Rydberg blockade on a 15-site patch of the honeycomb lattice, at detuning Δ = 0.5

15 atoms sit on a triangular grid of spacing 1 (dots are empty):
 .   .   1   .
   .   2   .   3
 4   .   5   6
   7   8   .   9
10   .  11  12
   .  13   .  14
 .   .  15   .
A radius of 2.3 blockades 51 pairs. No such pair may be doubly excited. In units of half the Rabi frequency, H = −Σ σˣᵢ − Δk on the allowed configurations, where k counts excited atoms and Δ = 0.5. Bound the lowest energy E₀.

Bounds, including those on Hψ/ψ, ⟨k⟩ and the cliques' levels, are rounded outwards (lower ones down, upper ones up). Widths come from the printed bounds.

Keeping the blockade only inside the cliques {1,2,3,5,6}, {4,7,8,10}, {9}, {11…15} enlarges the space, which can only lower the energy. Each clique is then a superatom whose drive grows as √size, with lowest level −(0.5 + √(0.25 + 4×5))/2 = −2.5, −(0.5 + √(0.25 + 4×4))/2 > −2.266 and −(0.5 + √(0.25 + 4×1))/2 > −1.281, so E₀ ≥ −2×2.5 − 2.266 − 1.281 = −8.547.

Off-diagonal elements are ≤ 0, so E₀ ≥ min Hψ/ψ for any ψ > 0 (Barta). The N(k) configurations with k excitations leave at most F(k) atoms free to be excited. Take ψ = 0.59ᵏ. Then Hψ/ψ (last column) is lowest for an excited set that leaves the most free:
k | N | such a set | its free atoms | F | −k/0.59 − 0.5k − 0.59F ≥
0 | 1 | {} | {1…15} | 15 | −8.85
1 | 15 | {1} | {4,7…15} | 10 | −8.1
2 | 54 | {1,4} | {9,11…15} | 6 | −7.93
3 | 50 | {1,9,15} | {4,7,10} | 3 | −8.36
4 | 5 | {1,4,9,13} | {} | 0 | −8.78
So this ψ gives E₀ ≥ −8.85. From above, ψ = 0.5ᵏ weights the rows by N×0.25ᵏ ≈ 1, 3.75, 3.38, 0.781, 0.0195. The unrounded weights give ⟨k⟩ ≥ 1.447, so E₀ ≤ −(0.5 + 2/0.5)⟨k⟩ ≤ −6.51.

Now let ψ be any function of k. Barta gives E₀ ≥ −8.2 if every ratio r(k) = ψ(k+1)/ψ(k) has F(k)r(k) ≤ 8.2 − 0.5k − k/r(k−1). Rounding each down:
  r(0) = 8.2/15 → 0.546
  r(1) = (8.2 − 0.5 − 1/0.546)/10 → 0.586
  r(2) = (8.2 − 1 − 2/0.586)/6 → 0.631
  r(3) = (8.2 − 1.5 − 3/0.631)/3 → 0.648
and finally 8.2 − 2 − 4/0.648 ≈ 0.027 ≥ 0. This is a tridiagonal eigenproblem with squared off-diagonals (k+1)F(k) = 15, 20, 18, 12. Rayleigh's upper bound replaces F(k) by its mean (k+1)N(k+1)/N(k), giving 15, 2²×54/15 ≈ 14.4, 3²×50/54 ≈ 8.33, 4²×5/50 ≈ 1.60.

Or each excited atom brings its own factor:
atoms | neighbours | factor | true occupation ≈
1, 15 | 1: {2,3,5,6} | 0.65 | 0.28
3, 14 | 3: {1,2,5,6,9} | 0.57 | 0.10
4, 10 | 4: {2,5,7,8,10} | 0.65 | 0.18
2, 13 | 2: {1,3…8} | 0.57 | 0.06
7 | 7: {2,4,5,8,10,11,13} | 0.57 | 0.10
9 | 9: {3,5,6,8,11,12,14} | 0.87 | 0.21
6, 12 | 6: {1,2,3,5,8,9,11,12} | 0.34 | 0.05
5, 11 | 5: {1,2,3,4,6,7,8,9,11,12} | 0.31 | 0.02
8 | 8: {2,4,5,6,7,9…13} | 0.34 | 0.03
Of the 125 configurations, none is worse than the first of these three:
  {3,4,11} excited, none free: −1.5 − 1/0.57 − 1/0.65 − 1/0.31 ≥ −8.019
  {1,4,9,13} excited, none free: −2 − 2/0.65 − 1/0.87 − 1/0.57 ≥ −7.981
  {1,7,9,15} excited, none free: −2 − 2/0.65 − 1/0.57 − 1/0.87 ≥ −7.981
So E₀ ≥ −8.019, against −8.85 with one factor.

Barta's and Rayleigh's bounds, each optimized separately, with parameters counted after symmetry and widths relative to the 4.8135 that driving provably gains below −2:
  ψ(k), from the two tridiagonal eigenvalues (4 parameters): [−8.1945, −6.5693], 34%
  a factor per excited atom (9 parameters): [−7.9703, −6.7698], 25%
  × a function of k (12 parameters): [−7.2497, −6.7865], 9.6%
  × a factor per free atom (20 parameters): [−6.9145, −6.8117], 2.1%
  × pair factors at distance 2 in the blockade graph (38 parameters): [−6.8723, −6.8126], 1.2%
  eigenvector (all 125 configurations): [−6.8136, −6.8135]

Elsewhere ψ(k) gives [−3.02, −2.78] at Δ = −4, [−7.19, −5.85] at Δ = 0, [−12.07, −9.59] at Δ = 2 and [−80.60, −80.08] at Δ = 20. For large Δ the ends approach −4Δ − 12/Δ and −4Δ − 1.60/Δ.